The anatomy of a DQG certificate for singlet bromocarbene (HCBr), (12e, 9o)

The model geometry, chosen for the singlet, is Cs, with these bond lengths in Å: C–Br 1.85; C–H 1.12. Angle: H–C–Br 101°. H is the Coulomb Hamiltonian of 12 electrons in the 9 natural orbitals of a ¹A′ CASSCF/cc-pVDZ solution, with 15 inner orbitals (11 a′, 4 a″) kept full. This finite model is defined by its integrals in double precision, and its lower bounds say nothing about the continuum.

Orbitals (Cs labels; main atomic weights):
1 (a′): on Br; Br 4p 77%, Br 4s 16%
2 (a′): on Br; Br 4s 64%, Br 4p 21%, non-valence 12%
3 (a″): π(C–Br); Br 4p 88%, C 2p 12%
4 (a′): σ(C–H); H 1s 37%, C 2s 32%, C 2p 23%
5 (a′): σ(C–Br); Br 4p 50%, C 2p 35%
6 (a′): on C; C 2p 53%, C 2s 40%
7 (a″): π*(C–Br); C 2p 86%, Br 4p 12%
8 (a′): σ*(C–Br); C 2p 49%, Br 4p 35%
9 (a′): σ*(C–H); H 1s 53%, C 2p 31%

The determinant Φ with occupations |222222000⟩ lies at −2610.7034 hartree. E is H's lowest singlet eigenvalue, in millihartree (mEh) from there, and −E will be called the correlation energy. Which spin and symmetry blocks of the D, Q and G conditions carry the lower bound, and which squares hold its slack?

Energy bounds are rounded outwards (lower ones down, upper ones up). The gaps and percentages that follow come from the printed numbers, except the channels' shares in Φ and Ψ, which are rounded to add up to 100%.

⟨H⟩ is linear in the one- and two-electron density matrices (the moments), so its minimum under conditions that every state obeys is a lower bound, here certified in interval arithmetic. The minimizing moments are called the optimum. With annihilators a, occupations n = a†a and their total N, ⟨B†B⟩ ≥ 0 for any linear combination B of monomials aa (D), a†a† (Q) or a†a (G). The moments are spin-invariant, and obey the sum rules ⟨X(N − 12)⟩ = ⟨XS_z⟩ = 0 for X = 1 or a†a. So the 12 electrons form 21 singlet and 45 triplet pairs, and the 6 holes 6 and 9. The singlet operators are P(p,q) = (a_p↑a_q↓ + a_q↑a_p↓)/√2, P(p,p) = a_p↑a_p↓ and C(p,q) = (a†_p↑a_q↑ + a†_p↓a_q↓)/√2, and the triplets are represented by R(p,q) = a_p↑a_q↑ and M(p,q) = a†_p↑a_q↓. Each condition thus splits into a singlet and a triplet channel, which are matrices with a row for each operator.

Full CI (1,316 ¹A′ functions) gives a state Ψ with the leading weights |222222000⟩ 0.927, |222220200⟩ 0.028, |221212110⟩ 0.0079, |222202020⟩ 0.0055, |222022002⟩ 0.0051, |221221110⟩ 0.0041 and occupations 1.999, 1.999, 1.979, 1.979, 1.968, 1.925, 0.085, 0.041, 0.024. Ψ proves E ≤ −75.61 and is numerically exact, so a lower bound's gap to that is its own slack. DQG gives E ≥ −84.08 in 0.8 s, a gap of 8.47 mEh, or 11% of the correlation energy.

The multipliers found write H − L = Σ w B†B, with L the bound and w ≥ 0 in mEh, up to the sum rules and the spin average. So in Φ the squares add up to −L = 84.08 mEh. These are the largest, with the leading terms of each normalized B (all such details are uncertified).
block | terms of B that annihilate Φ | its other terms | w | ⟨B†B⟩ in Φ | product
G singlet A′ | 0.52 C(5,8) + 0.43 C(4,9) − 0.28 C(3,7) + … | 0.22 C(4,4) + 0.14 C(6,6) − 0.14 C(3,3) − 0.13 C(1,1) − 0.11 C(2,2) + … | 1118 | 0.029 | 32.4
Q singlet A′ | 0.54 P†(6,6) + 0.41 P†(2,8) − 0.40 P†(4,6) + … | 0.13 P†(7,7) + 0.04 P†(8,8) + 0.03 P†(8,9) + 0.03 P†(9,9) | 598 | 0.021 | 12.6
Q singlet A′ | 0.59 P†(2,8) − 0.35 P†(1,8) − 0.35 P†(6,6) + … | −0.10 P†(7,7) − 0.04 P†(8,8) − 0.03 P†(9,9) − 0.02 P†(8,9) | 631 | 0.012 | 7.57
G singlet A′ | 0.60 C(4,9) − 0.44 C(9,9) + 0.32 C(5,9) + … | −0.32 C(4,4) + 0.09 C(1,1) + 0.07 C(6,6) + 0.07 C(3,3) + 0.06 C(9,4) + … | 887 | 0.0058 | 5.14
That is 69% of the sum.

In Ψ they add up to the gap, and the bound would be exact if every B annihilated Ψ. These are the largest there.
block | terms of B that annihilate Φ | its other terms | w | ⟨B†B⟩ in Ψ | product
G singlet A′ | 0.54 C(4,8) + 0.34 C(5,9) + 0.31 C(8,9) + … | 0.21 C(6,6) − 0.15 C(2,2) − 0.04 C(4,4) − 0.04 C(8,6) + … | 301 | 0.0021 | 0.632
G singlet A′ | 0.60 C(4,9) − 0.44 C(9,9) + 0.32 C(5,9) + … | −0.32 C(4,4) + 0.09 C(1,1) + 0.07 C(6,6) + 0.07 C(3,3) + 0.06 C(9,4) + … | 887 | 0.00071 | 0.630
G singlet A′ | 0.52 C(5,8) + 0.43 C(4,9) − 0.28 C(3,7) + … | 0.22 C(4,4) + 0.14 C(6,6) − 0.14 C(3,3) − 0.13 C(1,1) − 0.11 C(2,2) + … | 1118 | 0.00053 | 0.593
G triplet A′ | 0.48 M(4,6) + 0.43 M(9,9) − 0.38 M(6,6) + … | −0.03 M(9,4) − 0.02 M(9,5) − 0.01 M(8,5) + … | 609 | 0.00094 | 0.572
That is 29% of the sum.

Each channel's share of those two sums, over all its squares before rounding, and the bound without it:
channel | rows | in Φ | in Ψ | E ≥ without it | factor on the gap
D singlet | 45 | 6% | 3% | −86.02 | ×1.23
D triplet | 36 | < 1% | < 1% | −84.08 | ×1.00
Q singlet | 45 | 33% | 19% | −103.6 | ×3.30
Q triplet | 36 | 1% | 8% | −87.04 | ×1.35
G singlet | 81 | 51% | 47% | −281 | ×24.2
G triplet | 81 | 9% | 23% | −92.54 | ×2.00

Without the G singlet, the optimum violates G, for example on orbitals 3 [π(C–Br)], 4 [σ(C–H)], 5 [σ(C–Br)], 7 [π*(C–Br)], 8 [σ*(C–Br)] and 9 [σ*(C–H)]. Take B₁ = a†₇↑a₃↑, B₂ = a†₅↑a₈↑ and B₃ = a†₄↑a₉↑.
rounded mean of | Ψ | optimum
B₁†B₁ = n₃↑(1−n₇↑) = n₃↑ − n₃↑n₇↑ | 0.957 | 0.850
B₂†B₂ = (1−n₅↑)n₈↑ = n₈↑ − n₅↑n₈↑ | 0.013 | 0.066
B₃†B₃ = (1−n₄↑)n₉↑ = n₉↑ − n₄↑n₉↑ | 0.008 | 0.052
B₁†B₂ = a†₃↑a₇↑a†₅↑a₈↑ = a†₃↑a†₅↑a₈↑a₇↑ | 0.040 | 0.204
B₁†B₃ = a†₃↑a₇↑a†₄↑a₉↑ = a†₃↑a†₄↑a₉↑a₇↑ | 0.009 | 0.186
B₂†B₃ = a†₈↑a₅↑a†₄↑a₉↑ = −a†₄↑a†₈↑a₉↑a₅↑ | 0.005 | −0.004
For B = B₁ − 2B₂ − 2B₃, the last column gives ⟨B†B⟩ = 0.850 + 4×0.066 + 4×0.052 − 4×0.204 − 4×0.186 − 8×0.004 = −0.270, against 0.885 in Ψ.

Without the Q singlet, the optimum violates Q, for example on orbitals 6 [on C] and 7 [π*(C–Br)]. Take B₁ = a†₇↑a†₇↓ and B₂ = a†₆↑a†₆↓.
rounded mean of | Ψ | optimum
B₁†B₁ = (1−n₇↑)(1−n₇↓) = 1 − n₇↑ − n₇↓ + n₇↑n₇↓ | 0.950 | 0.909
B₂†B₂ = (1−n₆↑)(1−n₆↓) = 1 − n₆↑ − n₆↓ + n₆↑n₆↓ | 0.031 | 0.022
B₁†B₂ = a₇↓a₇↑a†₆↑a†₆↓ = a†₆↑a†₆↓a₇↓a₇↑ | −0.164 | −0.198
In the last column the cross term's size exceeds the Cauchy–Schwarz limit √(0.909×0.022) = 0.141. For B = B₁ + 4B₂, ⟨B†B⟩ = 0.909 + 16×0.022 − 8×0.198 = −0.323, against 0.134 in Ψ.

Without the G triplet, the optimum violates G, for example on orbitals 4 [σ(C–H)] and 6 [on C]. Take B₁ = a†₆↑a₄↓, B₂ = a†₄↑a₆↓ and B₃ = a†₆↑a₆↓.
rounded mean of | Ψ | optimum
B₁†B₁ = n₄↓(1−n₆↑) = n₄↓ − n₄↓n₆↑ | 0.036 | 0.035
B₂†B₂ = (1−n₄↑)n₆↓ = n₆↓ − n₄↑n₆↓ | 0.009 | 0.007
B₃†B₃ = (1−n₆↑)n₆↓ = n₆↓ − n₆↑n₆↓ | 0.006 | 0.007
B₁†B₂ = a†₄↓a₆↑a†₄↑a₆↓ = −a†₄↑a†₄↓a₆↓a₆↑ | −0.006 | −0.013
B₁†B₃ = (1 − n₆↑)a†₄↓a₆↓ | 0.003 | 0.008
B₂†B₃ = −n₆↓a†₆↑a₄↑ | 0.003 | 0.009
For B = B₁ + 2B₂ − 2B₃, the last column gives ⟨B†B⟩ = 0.035 + 4×0.007 + 4×0.007 − 4×0.013 − 4×0.008 − 8×0.009 = −0.065, against 0.036 in Ψ.

Without the Q triplet, the optimum violates Q, for example on orbitals 1 [on Br] and 3 [π(C–Br)]. For B = a†₁↑a†₃↑, B†B = (1−n₁↑)(1−n₃↑) = 1 − n₁↑ − n₃↑ + n₁↑n₃↑ has the rounded mean 0.0000 in Ψ, but −0.0016 in that optimum.

Without the D singlet, the optimum violates D, for example on orbitals 6 [on C], 7 [π*(C–Br)] and 9 [σ*(C–H)]. Take B₁ = a₆↓a₆↑, B₂ = a₇↓a₇↑ and B₃ = a₉↓a₉↑.
rounded mean of | Ψ | optimum
B₁†B₁ = n₆↑n₆↓ | 0.957 | 0.945
B₂†B₂ = n₇↑n₇↓ | 0.036 | 0.047
B₃†B₃ = n₉↑n₉↓ | 0.010 | 0.012
B₁†B₂ = a†₆↑a†₆↓a₇↓a₇↑ | −0.164 | −0.174
B₁†B₃ = a†₆↑a†₆↓a₉↓a₉↑ | −0.019 | −0.048
B₂†B₃ = a†₇↑a†₇↓a₉↓a₉↑ | 0.005 | −0.013
For B = B₁ + 4B₂ + 4B₃, the last column gives ⟨B†B⟩ = 0.945 + 16×0.047 + 16×0.012 − 8×0.174 − 8×0.048 − 32×0.013 = −0.303, against 0.389 in Ψ.

Dropping a single symmetry block of G gives these lower bounds, and factors on the gap.
symmetry | rows | singlet | triplet
A′ | 53 | −281 (×24.2) | −92.24 (×1.96)
A″ | 28 | −85.24 (×1.14) | −84.22 (×1.02)